A renormalized lower bound for the spin-1 XXZ chain with single-ion anisotropy and biquadratic exchange

Each site n ∈ ℤ has a spin Sₙ of length 1 (ħ = 1), and

H = Σₙ [SˣₙSˣₙ₊₁ + SʸₙSʸₙ₊₁ + 0.5 [SᶻₙSᶻₙ₊₁ + (Sₙ·Sₙ₊₁)²] + (Sᶻₙ)²].

Bound the ground-state energy per site, e, by consistent marginals that a matrix-product tensor compresses.

Bounds are rounded outwards (lower ones down, upper ones up). Gaps come from the printed numbers.

Take the matrix-product state with A(+) = [[1, −8], [0, −1]], A(0) = [[9, 2], [2, −9]] and A(−) = [[−1, 0], [8, 1]]. On the entries 11, 12, 22 of a symmetric M, its transfer map M → ΣAMAᵀ is [[83, 20, 68], [10, −79, −10], [68, −20, 83]], with leading eigenvalue 151. Contracting with the fixed point [[0.500, 0], [0, 0.500]] (shown rounded) on both sides gives ⟨SˣₙSˣₙ₊₁ + SʸₙSʸₙ₊₁⟩ = −0.9838, ⟨SᶻₙSᶻₙ₊₁⟩ = −0.1909, ⟨(Sᶻₙ)²⟩ = 0.4371 and ⟨(Sₙ·Sₙ₊₁)²⟩ = 2.0000, so e ≤ 0.3579. Bond dimension χ = 48 gives e ≤ 0.31161. The best product state found has 0.43750, which puts the correlation energy at about 0.12589. Gaps to 0.31161, in brackets below, are fractions of that.

Minimizing the energy over density matrices of a window whose left and right marginals agree gives e ≥ −0.00001 on 2 sites (248%), 0.251 on 3 (48%), 0.267 on 4 (35%) and 0.289 on 5 (18%), the last in 0.2 s.

Beyond four sites, keep only ω = (1⊗W⊗1)ρ(1⊗W⊗1)ᵀ, of side 9χ², where W sends the inner spins to the product of their matrices: ++ → [[1, 0], [0, 1]], +0 → [[−7, 74], [−2, 9]], +− → [[−65, −8], [−8, −1]], 0+ → [[9, −74], [2, −7]], 00 → [[85, 0], [0, 85]], 0− → [[7, 2], [−74, −9]], −+ → [[−1, 8], [8, −65]], −0 → [[−9, −2], [74, 7]], −− → [[1, 0], [0, 1]], and so on. If R and L multiply in one more spin's matrix on the right and on the left, the next length's ω′ ⪰ 0 has tr_right ω′ = (1⊗R)ω(1⊗R)ᵀ and tr_left ω′ = (L⊗1)ω(L⊗1)ᵀ. The state is also averaged over rotations about z and the rotation by π about x, which the four-site ρ must respect. The true state meets all these conditions whatever the tensor, so each entry below is a lower bound on e. A column ends when it stalls, closes the gap or grows costly.

sites | side of ρ | the tensor above | a χ = 3 tensor with energy 0.339
6 | 729 | 0.294 (14%), 0.2 s | 0.3036 (6.4%), 1 s
8 | 6561 | 0.296 (12%), 0.2 s | 0.3065 (4.1%), 3 s
12 | 3¹² | 0.297 (12%), 0.4 s | 0.3072 (3.5%), 8 s
16 | 3¹⁶ | 0.298 (11%), 0.6 s | 0.3072 (3.5%), 11 s

Compression leaves a gap of 0.00441 at best in this table, 5.1 times smaller than the 0.02261 of five full sites. A random χ = 2 tensor gives 0.289 (18%) on 12 sites. Altogether 0.3072 ≤ e ≤ 0.31161. The lower bound comes from the table's entry for 16 sites and χ = 3, and the upper from the state with χ = 48, by separate certificates that are not printed.

uncertified mean | optimum on 16 sites, χ = 3 | a trial state of large χ
SˣₙSˣₙ₊₁ + SʸₙSʸₙ₊₁ | −0.9200 | −0.9387
SᶻₙSᶻₙ₊₁ | −0.1267 | −0.1325
(Sᶻₙ)² | 0.4436 | 0.4393
(Sₙ·Sₙ₊₁)² | 1.6939 | 1.7546